Limits on short-range order in an alloy on the triangular lattice

The infinite triangular lattice consists of the integer points (x, y), with metric R² = x² + xy + y². A fraction θ of the sites hold solute atoms (n = 1), and the rest host atoms (n = 0). Each symmetry class of pairs has a mean P = ⟨nᵢnⱼ⟩ and a Warren–Cowley parameter α = (P − θ²)/(θ − θ²).

class | R² | example | pairs per site
1 | 1 | (0,0) to (1,0) | 3
3 | 4 | (0,0) to (2,0) | 3
4 | 7 | (0,0) to (2,1) | 6

Bound α₄ from both sides, over all arrangements with (θ, α₁, α₃) = (1/2, 0.6, 0.6), (1/4, −0.3, −0.3), (1/5, −0.25, 0), (1/2, 0.8, 0.6), (1/6, 0.6, 0.25), (1/4, 0.35, 0.7), (1/2, −0.1, −0.05), (1/2, 0.15, −0.3) or (1/6, 0.25, −0.1).

An inequality that holds in every state of a small cluster can be averaged over all the cluster's symmetry images. That makes it a linear constraint on the moments (θ, P₁, P₃, P₄) in any configuration, periodic or not. Below, a, b, c, … are the values on a cluster's sites, in order, and brackets give the classes of their pairs. Coexisting domains of periodic structures attain any weighted mean of their moments.

For (1/2, 0.6, 0.6), P = (1 + α)/4.
On the equilateral triangle a (0,0), b (1,0), c (0,1) [all pairs in class 1], the integer N = a+b+c has ⟨N⟩ = 3θ and ⟨N²⟩ = 3θ + 6P₁, so (N−1)(N−2) ≥ 0 gives L₁ = 1 − 3θ + 3P₁ ≥ 0.
P₁ = (3θ + L₁ − 1)/3 ≥ 1/6, so α₁ ≥ −1/3. Let I be solute atoms only where y ≡ 0 mod 2 (2-site cell), with moments (1/2, 1/6, 1/2, 1/6). Pure I attains it.
On (0,0), (1,0) [in class 1], L₂ = ⟨b(1−a)⟩ = θ − P₁ ≥ 0.
P₁ = θ − L₂ ≤ 1/2, so α₁ ≤ 1. Let II be the pure host, with moments (0, 0, 0, 0). Let III be the pure solute, with moments (1, 1, 1, 1). The mixture (1/2) II + (1/2) III attains it.

Now fix α₁ = 0.6, so that P₁ = 2/5.
On the straight row a (0,0), b (1,0), c (2,0) [ab, bc in class 1; ac in 3], (a−b+c)(a−b+c−1) ≥ 0 gives L₃ = θ − 2P₁ + P₃ ≥ 0.
P₃ = 2P₁ + L₃ − θ ≥ 3/10, so α₃ ≥ 1/5. Let IV be solute atoms only where 2x − 3y ≡ 0, 1, 3, 5, 6, 8, 17 mod 19 (19-site √19×√19 cell), with moments (7/19, 4/19, 1/19, 3/38). The mixture (1/10) II + (19/30) IV + (4/15) III attains it.
On (0,0), (2,0) [in class 3], L₄ = ⟨b(1−a)⟩ = θ − P₃ ≥ 0.
P₃ = θ − L₄ ≤ 1/2, so α₃ ≤ 1. Let V be solute atoms only at (0,0), with periods (2,0), (0,2) (4-site 2×2 cell), with moments (1/4, 0, 1/4, 0). The mixture (1/5) II + (2/5) V + (2/5) III attains it.

Now fix α₃ = 0.6, so that P₁ = 2/5 and P₃ = 2/5.
On (0,0), (0,1), (2,1) [ab in 1; bc in 3; ac in 4], (a−b+c)(a−b+c−1) ≥ 0 gives L₅ = θ − P₁ − P₃ + P₄ ≥ 0.
P₄ = P₁ + P₃ + L₅ − θ ≥ 3/10, so α₄ ≥ 1/5. Let VI be solute atoms only where y ≡ 0, 1, 2 mod 6 (6-site cell), with moments (1/2, 7/18, 5/18, 1/6). The mixture (1/8) II + (1/5) V + (9/20) VI + (9/40) III attains it.
On (0,0), (2,1), (1,2) [bc in 1; ab, ac in 4], (b+c−a)(b+c−a−1) ≥ 0 gives L₆ = θ + P₁ − 2P₄ ≥ 0.
P₄ = (θ + P₁ − L₆)/2 ≤ 9/20, so α₄ ≤ 4/5. Let VII be solute atoms only where x − 2y ≡ 0 mod 7 (7-site √7×√7 cell), with moments (1/7, 0, 0, 1/14). Let VIII be solute atoms only where x − y ≡ 0, 1 mod 4 (4-site cell), with moments (1/2, 1/6, 1/6, 1/3). The mixture (49/90) VII + (1/15) VIII + (7/18) III attains it. These bounds on α₄ span 30% of a lone pair's range, −1 to 1. They rule out α₄ = 0.

For (1/4, −0.3, −0.3), P = (1 + 3α)/16, so P₁ = 1/160 and P₃ = 1/160.
Trivially P₄ ≥ 0, so α₄ ≥ −1/3. Let IX be solute atoms only at (0,−1), (1,−1), (−1,0), (0,0), (1,0), (−1,1), (0,1), with periods (5,0), (0,5) (25-site 5×5 cell), with moments (7/25, 4/25, 1/25, 0). Let X be solute atoms only where x − y ≡ 0 mod 3 (3-site √3×√3 cell), with moments (1/3, 0, 0, 0). The mixture (153/640) II + (3/160) V + (5/128) IX + (45/64) X attains it.
On a (0,0), b (1,0), c (2,0), d (0,1), e (1,1), f (0,2), g (2,2), add these lines, whose means follow the arrows:
  3g − (a + b + c + d + e + f) → −3θ
  4(bd + be + de) + ab + ad + bc + ce + df + ef → 18P₁
  ac + af + cf → 3P₃
  −3(bg + dg) → −6P₄
  ae + bf + cd − 3eg → 0, in a further class 2, with R² = 3
Over 2⁷ states the least sum is −1, so L₇ = 1 − 3θ + 18P₁ + 3P₃ − 6P₄ ≥ 0.
P₄ = (1 − 3θ + 18P₁ + 3P₃ − L₇)/6 ≤ 61/960, so α₄ ≤ 1/180. Let XI be solute atoms only where x − y ≡ 0 mod 5 (5-site cell), with moments (1/5, 0, 0, 1/15). Let XII be solute atoms only where x − y ≡ 0 mod 4 (4-site cell), with moments (1/4, 0, 1/12, 1/12). Let XIII be solute atoms only at (2,−1), (−1,0), (0,0), (4,0), (1,1), (1,2), (0,4), with periods (3,3), (−3,6) (27-site 3√3×3√3 cell), with moments (7/27, 1/27, 0, 4/27). The mixture (31/64) XI + (3/40) XII + (27/160) XIII + (87/320) X attains it. These bounds on α₄ span 25% of a lone pair's range, −1/3 to 1.

For (1/5, −0.25, 0), P = (1 + 4α)/25, so P₁ = 0 and P₃ = 1/25.
Trivially P₄ ≥ 0, so α₄ ≥ −1/4. The mixture (9/25) II + (4/25) V + (12/25) X attains it.
On a (0,0), b (1,0), c (2,0), d (0,1), e (1,1), f (2,1), g (0,2), k (1,2), add:
  6a − (b + c + d + e + f + g + k) → −θ
  7(ef + ek + fk) + bc + bd + be + ce + cf + de + dg + eg + gk → 30P₁
  bk + cg + df → 3P₃
  −6(af + ak) → −12P₄
  bf + bg + cd + ck + dk + fg − 6ae → 0, in class 2
Over 2⁸ states the least sum is −1, so L₈ = 1 − θ + 30P₁ + 3P₃ − 12P₄ ≥ 0.
P₄ = (1 − θ + 30P₁ + 3P₃ − L₈)/12 ≤ 23/300, so α₄ ≤ 11/48. The mixture (21/50) VII + (1/10) XI + (12/25) XII attains it. These bounds on α₄ span 38% of a lone pair's range, −1/4 to 1.

For (1/2, 0.8, 0.6), P = (1 + α)/4, so P₁ = 9/20 and P₃ = 2/5.
P₄ = P₁ + P₃ + L₅ − θ ≥ 7/20, so α₄ ≥ 2/5. The mixture (11/40) II + (9/20) VI + (11/40) III attains it.
On a (0,−1), b (1,−1), c (2,−1), d (−1,0), e (0,0), f (1,0), g (2,0), k (−1,1), l (0,1), m (1,1), o (2,1), p (−1,2), r (0,2), s (1,2), add:
  3(e + m) + 2(a + b + c + d + f + g + k + l + o + p + r + s) → 30θ
  −(be + ek + gm + mr) − 2(ab + ae + cf + de + dk + ef + el + fl + fm + go + lm + lp + mo + ms + rs) − 3(ad + os) − 4(bc + cg + kp + pr) → −56P₁
  4(cl + fp) + 3(ac + al + co + df + dp + fs + lo + ps) + 2(bm + eg + er + km) + bk + gr → 42P₃
  −2(ag + ap + bo + cd + cs + dr + ks + op) → −16P₄
  2(ak + bd + bg + gs + kr + or) − (af + dl + fo + ls) − 2(bl + fk + fr + gl) → 0, in class 2
Over 2¹⁴ states the least sum is 0, so L₉ = 15θ − 28P₁ + 21P₃ − 8P₄ ≥ 0.
P₄ = (15θ − 28P₁ + 21P₃ − L₉)/8 ≤ 33/80, so α₄ ≤ 13/20. Let XIV be solute atoms only at (0,0), (1,0), (2,0), (0,1), (1,1), (2,1), (1,2), (1,3), with periods (2,2), (4,−4) (16-site cell), with moments (1/2, 1/3, 1/6, 5/24). The mixture (7/20) II + (3/10) XIV + (7/20) III attains it. These bounds on α₄ span 13% of a lone pair's range, −1 to 1. They rule out α₄ = 0.

For (1/6, 0.6, 0.25), P = (1 + 5α)/36, so P₁ = 1/9 and P₃ = 1/16.
On a cluster of 14 sites, optimized weights (not listed), checked on all 2¹⁴ states, give L₁₀ = 19θ − 29P₁ − 15P₃ + 36P₄ ≥ 0.
P₄ = (29P₁ + 15P₃ + L₁₀ − 19θ)/36 ≥ 143/5184, so α₄ ≥ −1/720. The mixture (673/1248) II + (1/72) V + (1025/3744) IX + (9/52) VI only reaches 1/130.
P₄ = (15θ − 28P₁ + 21P₃ − L₉)/8 ≤ 101/1152, so α₄ ≤ 69/160. Let XV be solute atoms only at (0,0), (2,1), (1,2), (1,3), with periods (2,2), (−2,4) (12-site 2√3×2√3 cell), with moments (1/3, 5/36, 0, 5/36). The mixture (21/32) II + (1/8) XV + (3/16) XIV + (1/32) III attains it. These bounds on α₄ span 36% of a lone pair's range, −1/5 to 1.

For (1/4, 0.35, 0.7), P = (1 + 3α)/16, so P₁ = 41/320 and P₃ = 31/160.
P₄ = P₁ + P₃ + L₅ − θ ≥ 23/320, so α₄ ≥ 1/20. The mixture (69/160) II + (11/80) V + (57/320) I + (81/320) VI attains it.
On a cluster of 14 sites, optimized weights (not listed), checked on all 2¹⁴ states, give L₁₁ = 15θ + 28P₁ − 15P₃ − 28P₄ ≥ 0.
P₄ = (15θ + 28P₁ − 15P₃ − L₁₁)/28 ≤ 709/4480, so α₄ ≤ 143/280. The mixture (69/320) II + (63/160) VII + (21/80) V + (41/320) III only reaches 1/2. These bounds on α₄ span 35% of a lone pair's range, −1/3 to 1. They rule out α₄ = 0.

For (1/2, −0.1, −0.05), P = (1 + α)/4, so P₁ = 9/40 and P₃ = 19/80.
On (3,0), (0,1), (1,3) [all pairs in class 4], (a+b+c−1)(a+b+c−2) ≥ 0 gives L₁₂ = 1 − 3θ + 3P₄ ≥ 0.
P₄ = (3θ + L₁₂ − 1)/3 ≥ 1/6, so α₄ ≥ −1/3. Let XVI be solute atoms only where y ≡ 0, 1 mod 5 (5-site cell), with moments (2/5, 4/15, 2/15, 1/15). Let XVII be host atoms only where x − y ≡ 0 mod 3 (3-site √3×√3 cell), with moments (2/3, 1/3, 1/3, 1/3). The mixture (91/480) X + (7/24) XVI + (37/240) I + (35/96) XVII attains it.
On a cluster of 18 sites, optimized weights (not listed), checked on all 2¹⁸ states, give L₁₃ = 41θ + 71P₁ − 32P₃ − 80P₄ ≥ 0.
P₄ = (41θ + 71P₁ − 32P₃ − L₁₃)/80 ≤ 231/640, so α₄ ≤ 71/160. The mixture (7/80) II + (63/80) VIII + (3/80) I + (7/80) III only reaches 17/40. These bounds on α₄ span 39% of a lone pair's range, −1 to 1.

For (1/2, 0.15, −0.3), P = (1 + α)/4, so P₁ = 23/80 and P₃ = 7/40.
P₄ = (3θ + L₁₂ − 1)/3 ≥ 1/6, so α₄ ≥ −1/3. Let XVIII be solute atoms only where y ≡ 0, 1 mod 4 (4-site cell), with moments (1/2, 1/3, 1/6, 1/6). The mixture (1/8) X + (1/40) I + (29/40) XVIII + (1/8) XVII attains it.
On a cluster of 18 sites, optimized weights (not listed), checked on all 2¹⁸ states, give L₁₄ = 1 + 2θ − 6P₁ + 10P₃ − 6P₄ ≥ 0.
P₄ = (1 + 2θ − 6P₁ + 10P₃ − L₁₄)/6 ≤ 27/80, so α₄ ≤ 7/20. Let XIX be solute atoms only at (2,−1), (3,−1), (−1,0), (0,0), (−1,1), (1,2), (3,3), with periods (5,0), (0,5) (25-site 5×5 cell), with moments (7/25, 2/25, 0, 4/25). Let XX be solute atoms only where x − y ≡ 0, 1 mod 5 (5-site cell), with moments (2/5, 2/15, 1/15, 4/15). Let XXI be host atoms only at (0,0), (1,2), (0,3), (1,3), with periods (2,2), (−2,4) (12-site 2√3×2√3 cell), with moments (2/3, 17/36, 1/3, 17/36). The mixture (5/32) XIX + (267/2080) XV + (99/416) XX + (993/2080) XXI only reaches 17/52. These bounds on α₄ span 34% of a lone pair's range, −1 to 1.

For (1/6, 0.25, −0.1), P = (1 + 5α)/36, so P₁ = 1/16 and P₃ = 1/72.
Trivially P₄ ≥ 0, so α₄ ≥ −1/5. Let XXII be solute atoms only where 4x − y ≡ 0, 1, 4, 5 mod 20 (20-site cell), with moments (1/5, 1/12, 0, 0). The mixture (37/90) II + (1/12) XXII + (25/72) IX + (19/120) X attains it.
On a (1,−1), b (2,−1), c (3,−1), d (0,0), e (1,0), f (2,0), g (3,0), k (−1,1), l (0,1), m (1,1), o (2,1), p (3,1), r (−1,2), s (0,2), t (1,2), u (2,2), v (−1,3), w (0,3), β (1,3), add:
  8(e + f + l + o + s + t) + 6(b + d + g + r + u + w) + 2(a + c + k + p + v + β) → 96θ
  −2(be + bf + de + dl + fg + go + lr + ou + rs + sw + tu + tw) − 3(ab + ad + bc + cg + dk + gp + kr + pu + rv + uβ + vw + wβ) − 4(em + fm + lm + mo + ms + mt) − 6(ef + el + fo + ls + ot + st) → −120P₁
  8(et + fs + lo) + 5(bl + bo + df + ds + eg + er + fu + gt + lw + ow + rt + su) + 4(ac + ak + am + cm + cp + km + kv + mp + mv + mβ + pβ + vβ) → 132P₃
  −2(ag + ar + bk + bp + cd + cu + dv + gβ + kw + pw + rβ + uv) − 3(ao + as + cl + ct + ep + ev + fk + fβ + kt + lβ + ov + ps) − 4(bs + bt + do + dt + eu + ew + fr + fw + gl + gs + lu + or) → −108P₄
Over 2¹⁹ states the least sum is 0, so L₁₅ = 8θ − 10P₁ + 11P₃ − 9P₄ ≥ 0.
P₄ = (8θ − 10P₁ + 11P₃ − L₁₅)/9 ≤ 31/324, so α₄ ≤ 22/45. The mixture (61/132) II + (325/792) XIX + (5/44) XV + (1/72) III only reaches 107/220. These bounds on α₄ span 57% of a lone pair's range, −1/5 to 1.

The searches whose results were kept took 7 s.